H₅⁴⁺ as an irregular cluster: a lower bound from the local energy, built term by term

An electron moves around these fixed nuclei, with positions (x, y, z) in bohr:
  1: charge 1 at (−1.1, 0.7, −1)
  2: charge 1 at (0, 1.2, 0.9)
  3: charge 1 at (2.4, −0.3, −0.2)
  4: charge 1 at (0.5, −0.5, −0.1)
  5: charge 1 at (−1.7, −1.1, 0.4)
E is the ground-state energy. In atomic units, without the constant repulsion between the nuclei, H = −∇²/2 + V, where V is the sum over the nuclei of −(charge)/(distance from the nucleus). Write Δ for ∇².
A variational calculation with many Gaussians gives E ≈ −2.4903 (computed). The task is to prove a lower bound without a basis set.

Terms that are alike share a coefficient, and are written as sums:
  Σ is over all the nuclei
  Σ_A is over nucleus 1
  Σ_B is over nucleus 2
  Σ_C is over nucleus 3
  Σ_D is over nucleus 4
  Σ_F is over nucleus 5
  Σ_K is over the pair (3, 4), 1.9 apart
  Σ_L is over the pair (2, 4), 2.0 apart
  Σ_M is over the pair (1, 4), 2.2 apart
  Σ_N is over the pair (1, 2), 2.3 apart
  Σ_O is over the pair (1, 5), 2.4 apart
  Σ_U is over the triple (1, 4, 5)
Inside a sum, a, b and d are the electron's distances from the first, second and third nucleus. So |∇a| = 1 and Δa = 2/a, and c = ∇a·∇b is the cosine of the angle between the directions to the two nuclei. Also r² = x² + y² + z².

The local energy of φ = exp(−S) is
  W = Hφ/φ = V + ΔS/2 − |∇S|²/2.
For any state ψ, integration by parts gives ⟨ψ|H − W|ψ⟩ = ∫|∇ψ − ψ∇φ/φ|²/2 ≥ 0, so E ≥ inf W (Barta's inequality). Here S must be finite inside the region. It may have cusps, but no kink across a surface, which would add a delta function to W. W is concave in the coefficients of S, so optimizing them is a convex problem with one constraint for each configuration, and only a few constraints are active. Adding a multiple of f to S changes W at the rate Δf/2 − ∇S·∇f. It can raise the best bound by at most its coefficient times the sum of these rates, weighted by the active constraints' Lagrange multipliers. Limits are for ε → 0⁺. Where W diverges, the constraint is that its leading coefficient is not negative, and the rates are those of that coefficient. The rates use the printed coefficients. Multipliers and optimized values are only computed. The multipliers add up to 1, apart from those where W diverges, and negligible ones are left out. “Proved” means that W ≥ the bound was verified for all configurations by interval arithmetic on boxes, with 1/r as a coordinate far away, and with each pole bounded through its coefficient. Proved bounds are rounded down, and the gaps and their percentages come from the bounds and E as printed.

Start with S = α Σ_A(a) + β Σ_B(a) + γ Σ_C(a) + δ Σ_D(a) + η Σ_F(a), a product of orbitals on all the nuclei. W's poles at the nuclei must not be negative, so α ≥ 1, β ≥ 1, γ ≥ 1, δ ≥ 1 and η ≥ 1. But far away all the ∇a are parallel, so |∇S|² tends to at least 25, and the best bound is only −25/2. S needs each cusp only near its own nucleus.

Each new term comes from a scan of simple ones, with additive constants sized from the variational calculation. Every candidate in turn is added, with all the coefficients roughly optimized, and one is picked by how close its bound comes to the computed E, with a penalty for a long formula. The other candidates shown are sampled afterwards, favouring those that gain, but leaving out any that beat it or nearly tie. Pairs of the candidates shown are tried too, though some may be skipped. A pair is kept only if it looks clearly better than those tried that include the term picked and have no tiny coefficient. The search also tries dropping a term that it added earlier, or changing any additive constant in it. These tries are reported only when they are adopted.

Round 1. About 380 candidates are tried for a term ζf, including these:
  f = z/(0.5 + r²), Δf = 8r²z/(0.5 + r²)³ − 10z/(0.5 + r²)².
  f = Σ_N((a − b)²), Δf = Σ_N(12 − 4a/b − 4b/a − 4c).
  f = ln(Σ(exp(−a))), for which, with m for the sum, ∇m = Σ((−exp(−a))∇a), Δm = Σ((1 − 2/a) exp(−a)) and Δf = Δm/m − |∇m|²/m².
  f = Σ_O((a − b)³), Δf = Σ_O(−6a²/b + 30a + 6b²/a − 30b − 12ac + 12bc).
  f = Σ_L((a − b)²), Δf = Σ_L(12 − 4a/b − 4b/a − 4c).
  f = Σ_U(ln(a² + b² + d²)).
With all the coefficients optimized again:
  f | best ζ | bound
  z/(0.5 + r²) | no gain (meaning under about 1% of what is left to gain)
  Σ_N((a − b)²) | −0.20 | −6.20
  ln(Σ(exp(−a))) | −1.3 | −2.60
  Σ_O((a − b)³) | no gain
  Σ_L((a − b)²) | −0.28 | −4.99
  Σ_U(ln(a² + b² + d²)) | no gain
Keep ln(Σ(exp(−a))), so that S = α Σ_A(a) + β Σ_B(a) + γ Σ_C(a) + δ Σ_D(a) + η Σ_F(a) + ζ ln(Σ(exp(−a))).
With ζ = −1.26, η = 0.07, δ = 0.24, γ = 0.07, β = 0.09 and α = 0.09, E ≥ −2.61 is proved, which leaves a gap of 0.12 to the computed E.

Round 2. About 340 candidates are tried for a term κf, including these:
  f = Σ_D(√(1 + a²)), Δf = Σ_D(3/√(1 + a²) − a²/((1 + a²)√(1 + a²))).
  f = Σ_N((a − b)²/(a + b)²), Δf = Σ_N(4(a − b)/(a(a + b)²) − 4(a − b)/(b(a + b)²) + 4(1 − c)/(a + b)² − 4(a − b)²/(a(a + b)³) − 4(a − b)²/(b(a + b)³) + 12(1 + c)(a − b)²/(a + b)⁴).
  f = Σ_M(b/(3 + a)), Δf = Σ_M(2/(b(3 + a)) − 2b/(a(3 + a)²) − 2c/(3 + a)² + 2b/(3 + a)³).
  f = Σ_N(a/(a + b)), Δf = Σ_N(2/(a(a + b)) − 2(2 + c)/(a + b)² − 2a/(b(a + b)²) + 4a(1 + c)/(a + b)³).
  f = ln(Σ_A(exp(−1.2a)) + Σ_B(exp(−1.2a)) + Σ_C(exp(−1.2a)) + 0.5 Σ_D(exp(−1.2a)) + Σ_F(exp(−1.2a))).
  f = y/√(5 + r²), Δf = 3r²y/((5 + r²)²√(5 + r²)) − 5y/((5 + r²)√(5 + r²)).
  f = Σ_O(a/(a + b)), Δf = Σ_O(2/(a(a + b)) − 2(2 + c)/(a + b)² − 2a/(b(a + b)²) + 4a(1 + c)/(a + b)³).
With all the coefficients optimized again:
  f | best κ | bound
  Σ_D(√(1 + a²)) | 0.17 | −2.587
  Σ_N((a − b)²/(a + b)²) | no gain
  Σ_M(b/(3 + a)) | −0.059 | −2.601
  Σ_N(a/(a + b)) | no gain
  ln(Σ_A(exp(−1.2a)) + Σ_B(exp(−1.2a)) + Σ_C(exp(−1.2a)) + 0.5 Σ_D(exp(−1.2a)) + Σ_F(exp(−1.2a))) | 0.75 | −2.573
  y/√(5 + r²) | 0.16 | −2.599
  Σ_O(a/(a + b)) | 0.14 | −2.603
Keep ln(Σ_A(exp(−1.2a)) + Σ_B(exp(−1.2a)) + Σ_C(exp(−1.2a)) + 0.5 Σ_D(exp(−1.2a)) + Σ_F(exp(−1.2a))), so that S = α Σ_A(a) + β Σ_B(a) + γ Σ_C(a) + δ Σ_D(a) + η Σ_F(a) + ζ ln(Σ(exp(−a))) + κ ln(Σ_A(exp(−1.2a)) + Σ_B(exp(−1.2a)) + Σ_C(exp(−1.2a)) + 0.5 Σ_D(exp(−1.2a)) + Σ_F(exp(−1.2a))).
With κ = 0.7, ζ = −2.22, η = 0.07, δ = 0.12, γ = 0.06, β = 0.106 and α = 0.09, E ≥ −2.578 is proved, which leaves a gap of 0.088.
At the optimum, the active constraints are:
  (1) (0.14, 0.13, 0.92), 1.1 from nucleus 2: multiplier 0.38
  (2) (0.7, −1.08, −0.29), 0.64 from nucleus 4: multiplier 0.26
  (3) (−1.35, 0.79, −1.26), 0.37 from nucleus 1: multiplier 0.14
  (4) (0.23, 0.64, −0.21), 1.2 from nucleus 4: multiplier 0.12
  (5) (−0.4, −0.2, −0.9), 1.1 from nucleus 1: multiplier 0.05
  (6) (−0.4, 0.2, 0), 1.1 from nucleus 4: multiplier 0.05

Round 3. About 340 candidates are tried for a term νf, including these:
  f = √(5 + r²), Δf = 3/√(5 + r²) − r²/((5 + r²)√(5 + r²)).
  f = xyz/(5 + r²)³, Δf = 48r²xyz/(5 + r²)⁵ − 54xyz/(5 + r²)⁴.
  f = Σ_C(1/(0.5 + a²)), Δf = Σ_C(8a²/(0.5 + a²)³ − 6/(0.5 + a²)²).
  f = Σ_C(1/(1 + a²)), Δf = Σ_C(8a²/(1 + a²)³ − 6/(1 + a²)²).
  f = Σ_K((a − b)²/(a + b)²), Δf = Σ_K(4(a − b)/(a(a + b)²) − 4(a − b)/(b(a + b)²) + 4(1 − c)/(a + b)² − 4(a − b)²/(a(a + b)³) − 4(a − b)²/(b(a + b)³) + 12(1 + c)(a − b)²/(a + b)⁴).
With all the coefficients optimized again:
  f | rates at (1), (2), (3), (4), (5), (6) | weighted sum | best ν | bound
  √(5 + r²) | 0.26, −0.18, −0.69, 0.41, 0.23, 0.57 | 0.045 | 0.65 | −2.554
  xyz/(5 + r²)³ | −0.00029, −0.0033, −0.0036, 0.0013, 0.0019, 0.000034 | −0.0012 | no gain
  Σ_C(1/(0.5 + a²)) | 0.049, 0.068, 0.044, 0.028, 0.038, 0.040 | 0.050 | 0.072 | −2.570
  Σ_C(1/(1 + a²)) | 0.039, 0.035, 0.041, 0.017, 0.032, 0.033 | 0.035 | 0.19 | −2.569
  Σ_K((a − b)²/(a + b)²) | 0.094, 0.54, 0.056, 0.13, 0.059, −0.0087 | 0.20 | 0.045 | −2.565
Keep √(5 + r²), so that S = α Σ_A(a) + β Σ_B(a) + γ Σ_C(a) + δ Σ_D(a) + η Σ_F(a) + ζ ln(Σ(exp(−a))) + κ ln(Σ_A(exp(−1.2a)) + Σ_B(exp(−1.2a)) + Σ_C(exp(−1.2a)) + 0.5 Σ_D(exp(−1.2a)) + Σ_F(exp(−1.2a))) + ν√(5 + r²).
With ν = 0.7, κ = 0.7, ζ = −2.4, η = −0.05, δ = −0.08, γ = −0.038, β = −0.04 and α = −0.04, E ≥ −2.558 is proved, which leaves a gap of 0.068.
At the optimum, the active constraints are:
  (1) (0.99, −0.84, −0.09), 0.60 from nucleus 4: multiplier 0.27
  (2) (−1.8, 0.8, −1.1), 0.71 from nucleus 1: multiplier 0.27
  (3) (0.17, 0.44, 0.47), 0.89 from nucleus 2: multiplier 0.25
  (4) (−0.6, 0.1, −0.1), 1.2 from nucleus 1: multiplier 0.21

Round 4. About 330 candidates are tried for a term τf, including these:
  f = Σ_B(√(5 + a²)), Δf = Σ_B(3/√(5 + a²) − a²/((5 + a²)√(5 + a²))).
  f = Σ_K(ln(a² + b²)), Δf = Σ_K(12/(a² + b²) − 4a²/(a² + b²)² − 4b²/(a² + b²)² − 8abc/(a² + b²)²).
  f = ln(Σ_A(exp(−0.5a)) + Σ_B(exp(−0.5a)) + Σ_C(exp(−0.5a)) + Σ_D(exp(−0.5a)) + 0.5 Σ_F(exp(−0.5a))).
  f = Σ_L(a/(a + b)), Δf = Σ_L(2/(a(a + b)) − 2(2 + c)/(a + b)² − 2a/(b(a + b)²) + 4a(1 + c)/(a + b)³).
  f = Σ_B(1/(5 + a²)), Δf = Σ_B(8a²/(5 + a²)³ − 6/(5 + a²)²).
  f = Σ_A(ln(5 + a²)), Δf = Σ_A(6/(5 + a²) − 4a²/(5 + a²)²).
One more from the sample is left out, because its weighted sum of rates is unreliable.
With all the coefficients optimized again:
  f | rates at (1), (2), (3), (4) | weighted sum | best τ | bound
  Σ_B(√(5 + a²)) | −0.46, −0.70, 0.70, 0.42 | −0.05 | −0.041 | −2.553
  Σ_K(ln(a² + b²)) | 1.8, −0.77, 0.28, −0.079 | 0.33 | 0.041 | −2.546
  ln(Σ_A(exp(−0.5a)) + Σ_B(exp(−0.5a)) + Σ_C(exp(−0.5a)) + Σ_D(exp(−0.5a)) + 0.5 Σ_F(exp(−0.5a))) | −0.026, 0.34, −0.24, −0.18 | −0.013 | −1.5 | −2.539
  Σ_L(a/(a + b)) | −0.041, 0.021, 0.27, 0.015 | 0.065 | 0.074 | −2.551
  Σ_B(1/(5 + a²)) | 0.038, 0.044, −0.089, −0.023 | −0.0049 | −0.77 | −2.552
  Σ_A(ln(5 + a²)) | −0.37, 0.097, 0.13, 0.46 | 0.055 | 0.11 | −2.549
Keep ln(Σ_A(exp(−0.5a)) + Σ_B(exp(−0.5a)) + Σ_C(exp(−0.5a)) + Σ_D(exp(−0.5a)) + 0.5 Σ_F(exp(−0.5a))), so that S = α Σ_A(a) + β Σ_B(a) + γ Σ_C(a) + δ Σ_D(a) + η Σ_F(a) + ζ ln(Σ(exp(−a))) + κ ln(Σ_A(exp(−1.2a)) + Σ_B(exp(−1.2a)) + Σ_C(exp(−1.2a)) + 0.5 Σ_D(exp(−1.2a)) + Σ_F(exp(−1.2a))) + ν√(5 + r²) + τ ln(Σ_A(exp(−0.5a)) + Σ_B(exp(−0.5a)) + Σ_C(exp(−0.5a)) + Σ_D(exp(−0.5a)) + 0.5 Σ_F(exp(−0.5a))).
With τ = −1.5, ν = 0.9, κ = 0.7, ζ = −2.06, η = −0.13, δ = −0.19, γ = −0.173, β = −0.16 and α = −0.177, E ≥ −2.541 is proved, which leaves a gap of 0.051.
At the optimum, the active constraints are:
  (1) (−0.7, 0, −0.2), 1.1 from nucleus 1: multiplier 0.42
  (2) (0.3, 1.9, 1.2), 0.82 from nucleus 2: multiplier 0.25
  (3) (0.86, −0.74, −0.14), 0.43 from nucleus 4: multiplier 0.17
  (4) (0.37, 0.73, 0.35), 0.81 from nucleus 2: multiplier 0.13
  (5) (−2.02, −1.32, 0.45), 0.39 from nucleus 5: multiplier 0.03

Round 5. About 330 candidates are tried for a term ξf, including these:
  f = Σ_F(a²/(3 + a)), Δf = Σ_F(6/(3 + a) − 6a/(3 + a)² + 2a²/(3 + a)³).
  f = ln(Σ_A(exp(−1.2a)) + Σ_B(exp(−1.2a)) + 2 Σ_C(exp(−1.2a)) + Σ_D(exp(−1.2a)) + Σ_F(exp(−1.2a))).
  f = Σ_U(abd/(a + b + d)³).
  f = Σ_K(ln(5 + (a − b)²)), Δf = Σ_K(4(a − b)/(a(5 + (a − b)²)) − 4(a − b)/(b(5 + (a − b)²)) + 4(1 − c)/(5 + (a − b)²) + 8(a − b)²(c − 1)/(5 + (a − b)²)²).
  f = Σ_O(ab/(1 + a + b)), Δf = Σ_O(2a/(b(1 + a + b)) + 2b/(a(1 + a + b)) + 2c/(1 + a + b) − 2a(2 + c)/(1 + a + b)² − 2b(2 + c)/(1 + a + b)² + 4ab(1 + c)/(1 + a + b)³).
With all the coefficients optimized again:
  f | rates at (1), (2), (3), (4), (5) | weighted sum | best ξ | bound
  Σ_F(a²/(3 + a)) | 0.640, −1.05, −0.258, −0.0837, 0.399 | −0.036 | no gain
  ln(Σ_A(exp(−1.2a)) + Σ_B(exp(−1.2a)) + 2 Σ_C(exp(−1.2a)) + Σ_D(exp(−1.2a)) + Σ_F(exp(−1.2a))) | −0.081, 0.84, −0.55, −0.27, −0.55 | 0.031 | 0.34 | −2.529
  Σ_U(abd/(a + b + d)³) | −0.028, −0.0017, 0.012, −0.0030, 0.0068 | −0.010 | −0.86 | −2.533
  Σ_K(ln(5 + (a − b)²)) | −0.22, 0.18, 0.38, 0.14, −0.043 | 0.034 | 0.059 | −2.537
  Σ_O(ab/(1 + a + b)) | 0.28, −0.61, −0.32, −0.0049, 0.34 | −0.080 | −0.077 | −2.535
Keep ln(Σ_A(exp(−1.2a)) + Σ_B(exp(−1.2a)) + 2 Σ_C(exp(−1.2a)) + Σ_D(exp(−1.2a)) + Σ_F(exp(−1.2a))), so that S = α Σ_A(a) + β Σ_B(a) + γ Σ_C(a) + δ Σ_D(a) + η Σ_F(a) + ζ ln(Σ(exp(−a))) + κ ln(Σ_A(exp(−1.2a)) + Σ_B(exp(−1.2a)) + Σ_C(exp(−1.2a)) + 0.5 Σ_D(exp(−1.2a)) + Σ_F(exp(−1.2a))) + ν√(5 + r²) + τ ln(Σ_A(exp(−0.5a)) + Σ_B(exp(−0.5a)) + Σ_C(exp(−0.5a)) + Σ_D(exp(−0.5a)) + 0.5 Σ_F(exp(−0.5a))) + ξ ln(Σ_A(exp(−1.2a)) + Σ_B(exp(−1.2a)) + 2 Σ_C(exp(−1.2a)) + Σ_D(exp(−1.2a)) + Σ_F(exp(−1.2a))).
With ξ = 0.3, τ = −1.7, ν = 0.9, κ = 0.7, ζ = −2.44, η = −0.15, δ = −0.248, γ = −0.17, β = −0.189 and α = −0.19, E ≥ −2.531 is proved, which leaves a gap of 0.041.

In all, S = −0.19 Σ_A(a) − 0.189 Σ_B(a) − 0.17 Σ_C(a) − 0.248 Σ_D(a) − 0.15 Σ_F(a) − 2.44 ln(Σ(exp(−a))) + 0.7 ln(Σ_A(exp(−1.2a)) + Σ_B(exp(−1.2a)) + Σ_C(exp(−1.2a)) + 0.5 Σ_D(exp(−1.2a)) + Σ_F(exp(−1.2a))) + 0.9√(5 + r²) − 1.7 ln(Σ_A(exp(−0.5a)) + Σ_B(exp(−0.5a)) + Σ_C(exp(−0.5a)) + Σ_D(exp(−0.5a)) + 0.5 Σ_F(exp(−0.5a))) + 0.3 ln(Σ_A(exp(−1.2a)) + Σ_B(exp(−1.2a)) + 2 Σ_C(exp(−1.2a)) + Σ_D(exp(−1.2a)) + Σ_F(exp(−1.2a)))
gives E ≥ −2.531. The gap is 1.6% of the binding energy, −E.